Testing the harmonic approximation for a quadratic-plus-quartic potential on the line

(a) A particle on the line has H = −d²/dx² + V with V = x⁴/2 + 2x² (ħ²/2m = 1). E₀ is its lowest energy. Let C be the estimate of E₀ from the harmonic approximation at the minimum of V. Prove or refute the claim E₀ ≥ C.
(b) E₀ is its lowest energy among odd states. The rest is as in (a).

Bounds are rounded outwards (lower ones down, upper ones up), and in the proof C is rounded towards E₀. Gaps and percentages come from the rounded numbers as printed.

(a) The ground state has no node, so work among even states. By symmetry all formulas are written for x > 0.

V is least at x = 0, where V ≈ 2x², a 1-dimensional oscillator. So C = √2 < 1.4143.

For real W(x), integrating ‖ψ′ + Wψ‖² by parts gives H = A†A + U, with A = d/dx + W and U = V + W′ − W² (W(0) = 0 leaves no boundary term). As A†A ≥ 0, E₀ ≥ inf U, and a number lies under U if the difference can be written with no negative term. With W = ax, U = x⁴/2 + (2 − a²)x² + a, and inf U is largest near a = 1.53. For W = 3x/2,
  W′ = 3/2 and W² = 9x²/4
  U = x⁴/2 − x²/4 + 3/2
  U − 47/32 = x⁴/2 − x²/4 + 1/32 = (1/2)(x² − 1/4)² ≥ 0
so E₀ ≥ 47/32 > 1.4687. That exceeds C, so the claim is true here.

Upper bound. The mean energy of any trial state is at least E₀. The state ψ = e^(−ax²/2) has ⟨xⁿ⁺²⟩/⟨xⁿ⟩ = (n + 1)/(2a), and kinetic energy a/2. So ⟨H⟩ = a/2 + 3/(8a²) + 1/a, which has a minimum near a = 1.70, and a = 5/3 gives E₀ ≤ 5/6 + 27/200 + 3/5 = 941/600 < 1.5684.

So 1.4687 ≤ E₀ ≤ 1.5684, a gap of 6.4% of the zero-point energy. Numerically (uncertified) E₀ ≈ 1.56517. On the same scale the lower bound misses it by 6.2%, and the upper by 0.21%. C ≈ 1.41421 lies below the numerical E₀ by 9.6% of that scale.

(b) Writing ψ = xf(|x|) makes f a radial function in 3 dimensions, with ∇²f = f″ + 2f′/x and weight x². Below, x stands for |x|.

V is least at x = 0, where V ≈ 2x², a 3-dimensional oscillator. So C = 3√2 < 4.2427.

For real W(x), integrating ‖f′ + Wf‖² by parts gives H = A†A + U, with A = d/dx + W and U = V + div W − W², where div W = W′ + 2W/x (it is enough to treat f that vanish near x = 0). With W = ax, U = x⁴/2 + (2 − a²)x² + 3a, and inf U is largest near a = 1.70. For W = 5x/3,
  div W = 5 and W² = 25x²/9
  U = x⁴/2 − 7x²/9 + 5
  U − 14/3 = x⁴/2 − 7x²/9 + 1/3 = (1/2)(x² − 7/9)² + 5/162 ≥ 0
so E₀ ≥ 14/3 > 4.6666. That exceeds C, so the claim is true here.

Upper bound. The state f = e^(−ax²/2) has ⟨xⁿ⁺²⟩/⟨xⁿ⟩ = (n + 3)/(2a), and kinetic energy 3a/2. So ⟨H⟩ = 3a/2 + 15/(8a²) + 3/a, which has a minimum near a = 1.83, and a = 9/5 gives E₀ ≤ 27/10 + 125/216 + 5/3 = 5341/1080 < 4.9454.

A more flexible state does better. Take f = (1 + x²/3)φ with φ = e^(−9x²/8), so that f′/φ = −3x³/4 − 19x/12. Averaging over the normalized φ², ⟨xⁿ⁺²⟩/⟨xⁿ⟩ = 2(n + 3)/9, so ⟨x²⟩ = 2/3, ⟨x⁴⟩ = 20/27, ⟨x⁶⟩ = 280/243 and ⟨x⁸⟩ = 560/243. Then
  norm = ⟨x⁴/9 + 2x²/3 + 1⟩ = 20/243 + 4/9 + 1 = 371/243
  kinetic = ⟨9x⁶/16 + 19x⁴/8 + 361x²/144⟩ = 35/54 + 95/54 + 361/216 = 881/216
  potential = ⟨x⁸/18 + 5x⁶/9 + 11x⁴/6 + 2x²⟩ = 280/2187 + 1400/2187 + 110/81 + 4/3 = 2522/729
and E₀ ≤ (881/216 + 2522/729)/(371/243) = 43963/8904 < 4.9375.

So 4.6666 ≤ E₀ ≤ 4.9375, a gap of 5.5% of the height above the bottom of the well. Numerically (uncertified) E₀ ≈ 4.93460. On the same scale the lower bound misses it by 5.4%, and the upper bounds 4.9454 and 4.9375 by 0.22% and 0.059%. C ≈ 4.24264 lies below the numerical E₀ by 14% of that scale.